Second-order bounds on the Se–S midpoint density in triplet SeS

SeS has a bond of 2.05 Å, with z pointing from Se to S. Ĥ is the Coulomb Hamiltonian of 12 electrons (38 more are frozen) in 8 orbitals: 10σ² 11σ² 12σ² 5π⁴ 6π² of Hartree–Fock (ROHF) in cc-pVTZ, and the virtual combination closest to the STO-3G space. Its rounded integrals define a finite-basis problem, not the continuum one. Energies are in Eh, with totals counted from E(ROHF) = −2797.430 Eh. The spin-averaged Fock levels are 10σ −1.027 (53% on S), 11σ −0.785 (53% on Se), 12σ −0.486, 5π −0.441 (54% on S), 6π −0.184 (55% on Se) and 13σ 0.258 (51% on S). Percentages are uncertified weights of orbitals on atoms and, below, of vectors in excitations i → a of the ROHF determinant (only the largest are listed).

ψ is the lowest of 96 ³A₂ states (in C₂v), and A is the Se–S midpoint density, the density of all electrons halfway between those nuclei (in a₀⁻³). Operators are projected on these states. Enclose ⟨A⟩ in ψ with a width quadratic in the error of the trial states φ: Ritz vectors in the Hartree–Fock determinant's Krylov spaces. A sharp floor under the second level may be used. Bounds are rounded outwards. Widths are taken from the printed bounds; other table entries, intermediate steps and diagnostics use unrounded values.

As exceptions, shares of the width and ratios quoted in the text come from the printed numbers. The bound s on the sine of φ's angle to ψ is rounded up.

The one-electron matrix of A has the rounded eigenvalues 0 (×7), 0.0789, and the frozen electrons add 0.0027. Filling the unrounded ones from either end with 7 up spins and 5 down spins gives A₋ = 0.002 ≤ A ≤ A₊ = 0.161. The second ³A₂ level (98% 5π → 6π), rounded down, is β = 0.057. A verified Cholesky factorization of Ĥ − β plus a rank-one term proves that only ψ lies below it (this step needs the whole matrix, and is not timed below). Let E and a be the means in φ, r = (Ĥ − E)φ, σ = ‖r‖ and f = (A − a)φ. By Temple and Eckart, the sine of φ's angle to ψ is at most s = σ/√(σ² + (β − E)²).

For x ⊥ φ, subtracting [Ĥ, |x⟩⟨φ| − |φ⟩⟨x|] from A leaves ⟨A⟩ unchanged since ψ is an eigenstate (the hypervirial theorem). In φ, the mean becomes a′ = a − 2⟨r, x⟩ and the spread ρ = ‖f − Kx‖, where K is Ĥ − E projected off φ. Splitting ψ along and across φ then puts ⟨A⟩ between a′ ∓ 2sρ + s²(A∓ − a′ ∓ 2σ‖x‖), and solving Kx ≈ f removes the term linear in s.

Krylov 6 has E = −0.0468 and σ = 0.007979, so s = 0.007979/√(0.007979² + 0.1038²) ≈ 0.0767. It has a = 0.158105, ‖f‖ = 0.01543 and ⟨r, f⟩ = 1.80×10⁻⁵. On f, K has mean 1.1602 and root mean square 1.2158, so the best multiple is x = (1.1602/1.2158²) f = 0.785 f, with ρ = 0.01543×√(1 − (1.1602/1.2158)²) ≈ 0.00461. With x minimizing ρ among m vectors f, Kf, …:
m | ms | ρ | ‖x‖ | a′ | 2sρ | lower | upper
0 | – | 0.0154 | 0 | 0.158105 | 0.00237 | 0.1548 | 0.1605
1 | 0.8 | 0.00461 | 0.0121 | 0.158077 | 0.000707 | 0.1564 | 0.1589
2 | 3 | 0.00227 | 0.0145 | 0.158071 | 0.000348 | 0.1568 | 0.1585
4 | 5 | 0.000944 | 0.0169 | 0.158066 | 0.000145 | 0.1570 | 0.1583
8 | 7 | 0.000125 | 0.0188 | 0.158054 | 1.91×10⁻⁵ | 0.15711 | 0.15810
16 | 11 | 1.38×10⁻⁷ | 0.0189 | 0.158052 | 2.12×10⁻⁸ | 0.15713 | 0.15808

At m = 8 the bounds are 0.158054 − 1.91×10⁻⁵ − 0.00587×(0.1561 + 0.00030) and 0.158054 + 1.91×10⁻⁵ + 0.00587×(0.0029 + 0.00030). The two terms in ρ are then 3.9% of the width, against 83% at m = 0. The last x is 24% 12σ 5π → 6π 13σ, 20% 12σ → 13σ and 17% 5π → 6π, and its largest contributions to a′ − a are 3.7×10⁻⁵ (12σ 5π → 6π 13σ), −3.3×10⁻⁵ (12σ² → 13σ²) and −3.1×10⁻⁵ (5π → 6π).

Diagonalization gives 0.158049, from which these errors are counted. Each row uses the first m within 15% of its best width (before clipping to A's range), and the last column divides its width by 0.00220, the distance from ROHF's 0.16025 to the uncertified true 0.15805 (A₋ or A₊ marks a bound no better than that):
φ | dimension | σ | s | error of a | of the last a′ | width at m = 0 | m used | lower | upper | relative width
ROHF | 1 | 0.213 | 0.966 | 0.0022 | 0.0021 | 0.16 | 0 | A₋ | A₊ | 72
Krylov 2 | 2 | 0.0848 | 0.660 | −1.3×10⁻⁵ | 0.00020 | 0.10 | 2 | 0.086 | A₊ | 34
Krylov 4 | 4 | 0.0212 | 0.202 | −0.00014 | 1.2×10⁻⁵ | 0.016 | 4 | 0.1512 | 0.1587 | 3.4
Krylov 6 | 6 | 0.00798 | 0.0767 | 5.6×10⁻⁵ | 2.2×10⁻⁶ | 0.0057 | 8 | 0.15711 | 0.15810 | 0.45
Krylov 8 | 8 | 0.00182 | 0.0175 | 2.4×10⁻⁵ | 3.4×10⁻⁷ | 0.0013 | 16 | 0.158002 | 0.158051 | 0.022

For ROHF the commutator gains less than 15%. From Krylov 2 to Krylov 8, s falls 38-fold, the plain width 77-fold and the corrected one 1500-fold. The ROHF value, 0.1602453, is first excluded by Krylov 4, and Krylov 8 proves that correlation in this space lowers ⟨A⟩ by 0.002194 to 0.002244 a₀⁻³. Of the uncertified shift, −0.00220, changes of occupation (chiefly 11σ −0.003, 12σ −0.034, 5π −0.076, 6π +0.075 and 13σ +0.042) supply −0.00146. The other −0.00074 is off-diagonal, A_pq times the density matrix, with its largest terms from 10σ–12σ (2×0.0393×(−0.00803) ≈ −0.00063) and 12σ–13σ (2×0.00265×(−0.0205) ≈ −0.00011).

Changing Se–S from 2.05 Å, with new orbitals, Krylov 8 gives:
Se–S | ROHF | range | s | m | ρ | a′ | lower | upper
1.80 Å | 0.2423 | [0.01, 0.243] | 0.0072 | 8 | 2.5×10⁻⁵ | 0.240717 | 0.240704 | 0.240718
2.40 Å | 0.0902 | [0.0004, 0.0918] | 0.071 | 8 | 0.00024 | 0.08812 | 0.08764 | 0.08817
2.80 Å | 0.0483 | [0, 0.0492] | 0.43 | 8 | 0.00033 | 0.0450 | 0.0364 | 0.0462
3.30 Å | 0.0223 | [0, 0.0228] | 1.00 | 8 | 0.00020 | 0.018 | A₋ | A₊

So ⟨A⟩ falls at each step from 1.80 Å to 3.30 Å.